Enclosing the natural occupation numbers of LiS

LiS has a bond of 2.15 Å, with z pointing from Li to S. Ĥ is the Coulomb Hamiltonian of 7 electrons (12 more are frozen) in 9 orbitals: 5σ² 6σ² 2π³ of Hartree–Fock (ROHF) in cc-pVTZ, and the 5 virtual combinations with the largest summed exchange integrals with them. Its rounded integrals define a finite-basis problem, not the continuum one. Energies are in mEh, with totals counted from E(ROHF) = −405.012 Eh. The spin-averaged Fock levels are 5σ −800 (87% on S), 6σ −335 (95% on S), 2π −307/−145, 7σ 895, 3π 897/904 and 1δ 932/934. Percentages are uncertified weights of orbitals on atoms and, below, of vectors in excitations i → a of the ROHF determinant (only the largest are listed).

ψ is the lowest of 1512 ²B₂ states (in C₂v), and n₁ ≥ … ≥ n₉ are the eigenvalues of its spin-summed one-electron density matrix. Given sharp floors L under its energy and β under the next level, bound them from the energies E and occupations of trial states φ: Ritz vectors in the Hartree–Fock determinant's Krylov spaces. Bounds are rounded outwards. Widths are taken from the printed bounds; other table entries, intermediate steps and diagnostics use unrounded values.

As an exception, sums of occupations come from their rounded bounds. The margin (±) from Weyl's inequality is rounded up.

The second ²B₂ level (78% 2π → 3π), rounded down, is β = 678. A verified Cholesky factorization of Ĥ − β plus a rank-one term proves that only ψ lies below it (this step needs the whole matrix, and is not timed below). A converged Temple bound gives L ≈ −76.4712. By Eckart, the angle between φ and ψ has sin²θ ≤ (E − L)/(β − L). Half of any orbital's occupation is a probability, sin²α, and no measurement separates two states by more than their angle, so α moves by at most θ. By min–max this holds for each n_k.

Krylov 4 lies 0.14032 above L, so θ ≤ arcsin √(0.14032/754.471) ≈ 0.01364. Its n₅ = 0.0140 has α = 0.0838, so ψ's lies between 2 sin²(0.0838 − θ) and 2 sin²(0.0838 + θ), in [0.0098, 0.0190]. Its n₃ = 1.9752 has α = 1.4592, so ψ's lies between 2 sin²(1.4592 − θ) and 2 sin²(1.4592 + θ), in [1.968, 1.981]. Weyl's inequality with the trace distance gives only n₅ = 0.0140 ± 0.0273, which does not even prove it positive. The last column divides by the uncertified true n₅ = 0.0137.
φ | dimension | ms to find φ | E − L | θ ≤ | true θ (uncertified) | n₃ of φ | of ψ | n₅ of φ | of ψ | width/n₅
ROHF | 1 | <0.1 | 76.5 | 0.325 | 0.20 | 2 | [1.797, 2] | 0 | [0, 0.203] | 15
Krylov 2 | 2 | 4 | 4.30 | 0.0756 | 0.046 | 1.9786 | [1.936, 1.999] | 0.0132 | [0, 0.049] | 3.6
Krylov 4 | 4 | 8 | 0.140 | 0.0137 | 0.0083 | 1.9752 | [1.968, 1.981] | 0.0140 | [0.0098, 0.0190] | 0.67
Krylov 6 | 6 | 12 | 0.00338 | 0.00212 | 0.0014 | 1.9753 | [1.9743, 1.9763] | 0.0137 | [0.0130, 0.0145] | 0.11
Krylov 8 | 8 | 15 | 0.000189 | 0.000502 | 0.00039 | 1.9753 | [1.97508, 1.97553] | 0.0137 | [0.01356, 0.01391] | 0.026

With Krylov 8's θ ≤ 0.000502:
occupation | φ's natural orbital | in φ | α | in ψ
n₁ | 96% 5σ | 1.98450 | 1.48265 | [1.98432, 1.98468]
n₂ | 100% 2π | 1.97576 | 1.46048 | [1.97553, 1.97598]
n₃ | 96% 6σ | 1.97531 | 1.45945 | [1.97508, 1.97553]
n₄ | 100% 2π | 0.99924 | 0.78502 | [0.9982, 1.0003]
n₅ | 100% 3π | 0.01373 | 0.08296 | [0.01356, 0.01391]
n₆ | 98% 7σ | 0.01358 | 0.08251 | [0.01341, 0.01375]
n₇ | 100% 3π | 0.01292 | 0.08048 | [0.01276, 0.01309]
n₈ | 98% 1δ | 0.01257 | 0.07937 | [0.01241, 0.01274]
n₉ | 100% 1δ | 0.01238 | 0.07875 | [0.01222, 0.01254]

The weak occupations, from n₅ on, add up to [0.0643, 0.0661], while 7 less the others gives [0.0635, 0.0669]. Between 0.02 and 1.98, a common rule for choosing active orbitals, lie n₂ to n₄, and provably no others. Lowering L by 0.1 would widen n₅ to [0.0101, 0.0179], by 1 to [0.004, 0.029] and by 10 to [0, 0.078].

Varying Li–S, with new orbitals, Krylov 8 gives:
Li–S | E − L | β − L | θ ≤ | n₃ of φ | of ψ | n₅ of φ | of ψ
1.90 Å | 0.000170 | 759 | 0.000473 | 1.9748 (6σ) | [1.97463, 1.97506] | 0.0140 (3π) | [0.01388, 0.01421]
2.15 Å | 0.000189 | 754 | 0.000502 | 1.9753 (6σ) | [1.97508, 1.97553] | 0.0137 (3π) | [0.01356, 0.01391]
2.50 Å | 0.000232 | 753 | 0.000556 | 1.9757 (2π) | [1.97542, 1.97592] | 0.0137 (7σ) | [0.01348, 0.01385]
2.90 Å | 0.000271 | 754 | 0.000600 | 1.9757 (2π) | [1.97541, 1.97595] | 0.0135 (7σ) | [0.01333, 0.01373]
3.40 Å | 0.000273 | 757 | 0.000602 | 1.9757 (2π) | [1.97544, 1.97598] | 0.0132 (7σ) | [0.01298, 0.01338]